Bazley's bounds for two charged anyons with statistics parameter 1/5 in a trap

Two anyons in a plane gain the phase exp(iπα), α = 1/5, on exchange, and their wavefunction vanishes at contact. They have H = ½(p₁² + p₂² + r₁² + r₂²) + V in oscillator units, with V = 1/r at distance r. E is the second level with relative angular momentum α and an unexcited centre of mass.

Bounds are rounded outwards (lower ones down, upper ones up). Gaps and other percentages come from the printed numbers.

Write the state as f(r) times the free r^(1/5) exp(−r²/4). On f, H = 11/5 + K + V, and means ⟨…⟩ have the weight r^(7/5) exp(−r²/2). Here Krᵏ = k rᵏ − k(k + 2/5) rᵏ⁻², so Kr² = −24/5 + 2r². ⟨Krᵏ⟩ = 0 and ⟨r⟩ = μ = √2 Γ(17/10)/Γ(6/5) ≈ 1.399535 give ⟨r⁻¹⟩ = (5/7)μ, ⟨r²⟩ = 12/5, ⟨r³⟩ = (17/5)μ, ⟨r⁴⟩ = 264/25 and ⟨r⁵⟩ = (459/25)μ.

K has eigenfunctions f₀ = 1 and f₁ = 1 − (5/12)r², at 0 and 2, and ⟨f₁²⟩ = ⟨1 − (5/6)r² + (25/144)r⁴⟩ = 1 − 2 + 11/6 = 5/6. If P projects on the first n, Schwarz's inequality gives Bazley's V ≥ P(PV⁻¹P)⁻¹P. K plus this smaller operator is an n × n matrix with all other levels untouched, so its levels are lower bounds. V⁻¹ = r needs
⟨f₀|r|f₀⟩ = ⟨r⟩ = μ
⟨f₀|r|f₁⟩ = ⟨r − (5/12)r³⟩ = μ − (17/12)μ = −(5/12)μ
⟨f₁|r|f₁⟩ = ⟨r − (5/6)r³ + (25/144)r⁵⟩ = μ − (17/6)μ + (51/16)μ = (65/48)μ.
Normalized, V⁻¹ ≈ [[1.400, −0.6388], [−0.6388, 2.274]], which is inverted before rounding.
For n = 2, inverting and adding K gives [[0.8196, 0.2302], [0.2302, 2.5044]], with second eigenvalue 1.662 + √(0.8424² + 0.2302²) ≈ 2.535 < 4, so E − 11/5 ≥ 2.535.

From above, ⟨1/r − (5/12)r⟩ = (5/7)μ − (5/12)μ = (25/84)μ and ⟨1/r − (5/6)r + (25/144)r³⟩ = (5/7)μ − (5/6)μ + (85/144)μ = (475/1008)μ give the Ritz matrix [[0.9997, 0.4563], [0.4563, 2.7914]], with second eigenvalue 1.89555 + √(0.89585² + 0.4563²) ≈ 2.901. Here are the bounds on E − 11/5, with gaps relative to V's shift of this level, about 0.738.
n | lower | upper | gap
2 | 2.535 | 2.901 | 50%
3 | 2.620 | 2.777 | 21%
4 | 2.652 | 2.759 | 14%
8 | 2.693 | 2.745 | 7.0%
16 | 2.713 | 2.741 | 3.8%
32 | 2.723 | 2.739 | 2.2%
The last step divides the gap by 3.8/2.2 ≈ 1.7 ≈ 2^0.8, and 92% of the rest is the lower bound's, measured from the middle of the final enclosure. Even functions miss the cusp f′(0)/f(0) = 5/7. Inner projections and Rayleigh–Ritz on 8 powers of r, odd ones included (30 ms), give 2.73769591568 ≤ E − 11/5 ≤ 2.73769591638. Altogether 4.93769591568 ≤ E ≤ 4.93769591638.